6 particles with the Coulomb repulsion 1/r in a periodic 2D cell

6 identical classical particles lie in a periodic cell of area 6, which is a 60° rhombus. They and their images interact by v(r) = 1/r, in a uniform neutralizing background. Enclose e₀, the least value of the energy per particle e.

Bounds, including those on the frustration, are rounded outwards (lower ones down, upper ones up). Gaps come from the printed bounds.

The edges are 2.632, 2.632, and the wave exp(2πik·x) with indices (n₁ n₂) has k² = q/5.196, where q = n₁² + n₂² − n₁n₂. Take Ewald's split v = s + w with s = erfc(√π r)/r, and let a hat denote the Fourier transform. Then e = b + ½ Σ s(r) + ½ Σ m ŵ(k). The first sum is over a particle's partners and images, averaged over particles, and the second over k ≠ 0, with m = |Σ exp(2πik·x)|²/36. The constant is b = [−ŝ(0) − w(0)]/2 = −2. Both sums are nonnegative, and a particle's own images give 4.76×10⁻¹¹, so e₀ ≥ −2.0000.

A Bravais lattice fits if its reciprocal basis has integer indices with determinant ±6. The best found are:
basis | q | first three r (partners) | ½ Σ s | ½ Σ m ŵ | e, at most
(2 0) (1 3) | 4, 7 | 0.877 (2), 1.161 (2), 1.316 (2) | 0.0357 | 0.0357 | −1.9286
(1 2) (3 0) | 3, 9 | 0.76 (2), 1.316 (2), 1.52 (6) | 0.076 | 0.076 | −1.848
(1 0) (3 6) | 1, 27 | 0.439 (2), 0.877 (2), 1.316 (2) | 0.651 | 0.651 | −0.69
The best of 303 numerical descents is lower by 4.0×10⁻⁶ (before rounding). Its fractional coordinates are about (0 0), (0.25 0.5), (0.33 0), (0.58 0.5), (0.67 0), (0.92 0.5). A particle's nearest partners average 2 at 0.88, 1 at 1.14 and 2 at 1.22, and its verified energy gives e₀ ≤ −1.9286.

Following Delsarte and Yudin, move a function g(x) = Σ g_k cos(2πk·x)/6 from the first sum to the second. Both stay nonnegative if g lies below s summed over images and g_k ≥ −ŵ(k), and the bound rises by [g₀ − g(0)]/2. Linear programs find g, and Taylor bounds on boxes prove the inequality. Gaps are relative to the 0.0714 between b and the upper bound. Unused waves have g_k = 0, so their ½ Σ m ŵ is dropped, which is listed for the best trial on the same scale. The relaxed (dual) optimum can give an unused wave an impossible m ≤ −0.002, and the first with k² < 5.5 is named.
q up to | waves | lower bound | gap | dropped | violated | seconds
1 | 6 | −1.9792 | 71% | 50% | m(2 1) = −0.20 | 0.1
3 | 12 | −1.9760 | 66% | 50% | m(4 3) = −0.13 | 0.04
4 | 18 | −1.9569 | 40% | 5.5% | m(4 2) = −0.095 | 0.05
9 | 36 | −1.9491 | 29% | under 0.1% | m(4 2) = −0.076 | 0.05
16 | 60 | −1.9487 | 28% | under 0.1% | m(6 3) = −0.0024 | 0.1
25 | 90 | no gain | – | under 0.1% | m(6 3) = −0.011 | 0.06
So −1.9487 ≤ e₀ ≤ −1.9286.

Some waves of the best certificate, with m averaged over those related by symmetry (uncertified; 0 means zero within the solvers' tolerance):
indices | number | q | k | ŵ | ŵ + g_k | m, relaxed | m, trial
(1 1) | 6 | 1 | 0.439 | 0.619 | 0.572 | 0 | 2×10⁻⁶
(2 1) | 6 | 3 | 0.760 | 0.0748 | 0.0226 | 0 | 0
(2 2) | 6 | 4 | 0.877 | 0.0318 | 0 | 0.20 | 0.33
(3 2) | 12 | 7 | 1.161 | 0.00312 | 0 | 0.40 | 0.17
(3 3) | 6 | 9 | 1.316 | 0.000738 | 0 | 0.13 | 0.34
(4 2) | 6 | 12 | 1.520 | 9.17×10⁻⁵ | 0.0040 | 0 | 0
(4 3) | 12 | 13 | 1.582 | 4.64×10⁻⁵ | 0.0022 | 0 | 0.16
(4 4) | 6 | 16 | 1.755 | 6.21×10⁻⁶ | 0 | 0.019 | 0.33
(5 3) | 12 | 19 | 1.912 | 8.58×10⁻⁷ | 0 | 0.20 | 0.17
Over all waves, and from unrounded values, the trial's ½ Σ (ŵ + g_k) m is 11% of the gap, with 11% from (4 3), and its pairs' s − g is the rest.

The infinite triangular crystal has e = −1.9605. This cell provably frustrates it, by between 0.011 and 0.032 per particle.